Weighted clusters for the spin-1/2 Heisenberg model in a field on the triangle-decorated tungsten carbide net, J = (1, 1), h = 0.6

Spins 1/2 sit on the infinite tungsten carbide net with an extra site joined to both ends of every bond. Its 3D cell has eight sites (A1, A2, B1 to B6), and A2(−1,0,0) is A2 shifted by (−1,0,0) cells. Each cell's 18 bonds form two symmetry classes:
class 1, J₁ = 1: A1–A2, A1–A2(−1,0,0), A1–A2(0,1,0), A1–A2(0,0,1), A1–A2(−1,0,1), A1–A2(0,1,1) (original bonds, making a connected net)
class 2, J₂ = 1: A1–B1, A1–B2, A1–B3, A1–B4, A1–B5(0,1,1), A1–B6(−1,0,0), A2–B1, A2–B2(0,0,−1), A2–B3(1,0,−1), A2–B4(0,−1,0), A2–B5, A2–B6 (making a connected net)
H = Σ J Sᵢ·Sⱼ − h Σ Sᶻᵢ counts each bond once, with h = 0.6 and ħ = 1. Bound the ground-state energy per site, e.

Bounds are rounded outwards (lower ones down, upper ones up), and the levels in the term-by-term sum down; a tiny safety margin can shift even round values. Gaps and percentages come from the printed numbers.

Let c₁, c₂ be the means of ⟨S·S⟩ over each class and m(A), m(B) those of ⟨Sᶻ⟩ over each letter's sites. Then e = 0.75 c₁ + 1.5 c₂ − 0.15 m(A) − 0.45 m(B). Let each bond take the field 0.05 |J| from an A site and 0.3 |J| from a B site. One bond splits by its total Sᶻ, with levels −0.75, 0.25, 0.2, 0.3 in class 1; −0.25 ± √0.265625, 0.075, 0.425 in class 2. Term by term, e ≥ −(3/4) × 0.75 − (3/2) × 0.7654 = −1.7106.

Any state bounds e from above. These repeat a unit along the given cell vectors, perhaps with commuting or disjoint gates on top, so that interval arithmetic can evaluate them on the infinite lattice.
optimized unit | repeated by | e ≤
eight unentangled spins | (1,0,0) (0,1,0) (0,0,1) | −0.4724
eight spins with 18 commuting gates exp(−iθSᶻSᶻ), one a bond, in local axes | (1,0,0) (0,1,0) (0,0,1) | −0.5413
one 16-site cluster | (1,1,−1) (1,0,0) (0,1,1) | −0.5237
one 16-site cluster joined by three 4-site gates | (1,1,−1) (1,0,0) (0,1,1) | −0.5445

For Anderson's cluster bound, spread one cell's total couplings, 6 for c₁, 12 for c₂, −1.2 for m(A) and −3.6 for m(B), over the matching terms in a cluster, to make an operator W. Averaged over its symmetry copies, ⟨W⟩ = 8e in the ground state, so e ≥ λ/8 for its lowest eigenvalue λ. The weights can be tuned, and other terms added with weights that cancel over equivalent places, since neither changes that average. These are six of 50 clusters tried with tuned weights, each the best trade-off of bound and simplicity in its size range, except V, picked as a weaker contrast:
I, A1 with four of its twelve neighbours: A1, B1, A2, B2, A2(0,0,1)
II, a class-2 bond with five of its eleven neighbours: A1, B1, A2, B4, B6(−1,0,0), A2(−1,0,0), A2(0,1,0)
III, A1 with eight of its twelve neighbours: A1, B1, A2, B2, A2(0,0,1), B4, B6(−1,0,0), A2(−1,0,0), A2(0,1,0)
IV, a class-2 bond with nine of its eleven neighbours: A1, B1, A2, B2, A2(0,0,1), B4, B6(−1,0,0), A2(−1,0,0), A2(0,1,0), A2(−1,0,1), A2(0,1,1)
V, a class-1 hexagon with six of its 48 neighbours: A1, A2, A1(1,0,0), A2(1,1,0), A1(1,1,0), A2(0,1,0), B1, B4, B6, B4(1,0,0), B6(0,1,0), B1(1,1,0)
VI, A1 with its twelve neighbours: A1, B1, B2, B3, B4, B6(−1,0,0), B5(0,1,1), A2, A2(−1,0,0), A2(0,1,0), A2(0,0,1), A2(−1,0,1), A2(0,1,1)

The table has certified lower bounds on e, with the number of free weights in brackets. The gap is from a row's best bound to the best trial state's energy, relative to that energy's magnitude, 0.5445.
cluster | sites | bonds by class | equal weights | tuned weights | added pair terms | added three-site terms | gap | seconds
I | 5 | 2+4 | −0.7193 | −0.7010 (2) | −0.6972 (4) | −0.6972 (5) | 28% | 0.2
II | 7 | 3+6 | −0.6904 | −0.6526 (2) | −0.6509 (4) | −0.6509 (5) | 20% | 0.5
III | 9 | 4+8 | −0.6740 | −0.6232 (12) | −0.6230 (38) | −0.6229 (117) | 14% | 4
IV | 11 | 6+8 | −0.7774 | −0.6155 (14) | −0.6111 (60) | not run | 12% | 5
V | 12 | 6+12 | −0.6593 | none free | none free | none free | 21% | 0.4
VI | 13 | 6+12 | −0.6556 | −0.5910 (2) | −0.5909 (4) | not run | 8.5% | 4
On VI, tuned weights close 58% of the gap from −0.6556 and added pair terms 0.090%. The 11 sites of IV beat the 12 of V by 0.0482.

Number the sites of VI from 1 to 13. Each row's terms share its weight evenly.
for | terms | equal weight | mean in a ground state of that W | tuned weight
c₁ | 1–8, 1–9, 1–10, 1–11, 1–12, 1–13 | 6 | −0.219 | 6
c₂ | 1–2, 1–3, 1–4, 1–5, 1–6, 1–7 | 6 | 0.051 | 7.79
c₂ | 2–8, 3–11, 4–12, 5–10, 6–9, 7–13 | 6 | −0.547 | 4.21
m(A) | 1 | −6/35 | 0.009 | −0.77
m(A) | 8, 9, 10, 11, 12, 13 | −36/35 | −0.255 | −0.43
m(B) | 2, 3, 4, 5, 6, 7 | −3.6 | 0.337 | −3.6
Equal weights let c₂ be −0.547 on 2–8 but 0.051 on the equivalent 1–2. Tuning gives these two terms the weights 0.70 and 1.3, and both means become −0.203 in a mixture of the tuned W's lowest states. For total Sᶻ = −1/2, 1/2, 3/2, 5/2, 7/2, W's lowest levels are −4.6179, −4.7273, −4.7280, −4.7133, −4.6922, and no other sector goes below the least of them. With these rounded weights, interval Cholesky factorization proves W ≥ −4.7280, so e ≥ −0.5910.

The best lower bound is the table's entry for VI with added pair terms, whose certificate isn't printed. So −0.5909 ≤ e ≤ −0.5445, which is 0.0721 to 0.1185 below the unentangled state's −0.4724.
uncertified mean | optimum of cluster VI | best trial state | difference × coefficient in e
c₁ | −0.1484 | −0.0542 | 0.0707
c₂ | −0.2033 | −0.2220 | −0.0281
m(A) | −0.2049 | −0.2199 | 0.0023
m(B) | 0.4565 | 0.4530 | 0.0016
The last column adds up to 0.0465, which differs from cluster VI's gap of 0.0464 owing to rounding.

Retuning cluster IV, without added terms, at other values of h gives these bounds, beside its uncertified means:
h | e ≥ | c₁ | c₂ | m(A) | m(B)
0 | −0.4758 | −0.01 | −0.31 | 0.00 | 0.00
0.2 | −0.5174 | −0.04 | −0.29 | −0.19 | 0.37
0.4 | −0.5651 | −0.07 | −0.28 | −0.20 | 0.39
0.8 | −0.6695 | −0.15 | −0.22 | −0.20 | 0.44
1 | −0.7267 | −0.19 | −0.19 | −0.18 | 0.45
1.4 | −0.8515 | −0.26 | −0.13 | −0.08 | 0.47
Used as a trial state at another h, the original ground state has energy e + (−0.25 m(A) − 0.75 m(B))(h − 0.6), which can't be below that row's bound. Since e ≤ −0.5445, h = 1.4 gives 0.25 m(A) + 0.75 m(B) ≤ (−0.8515 + 0.5445)/(−0.8) ≤ 0.384 and h = 0 gives 0.25 m(A) + 0.75 m(B) ≥ (−0.4758 + 0.5445)/0.6 ≥ 0.114.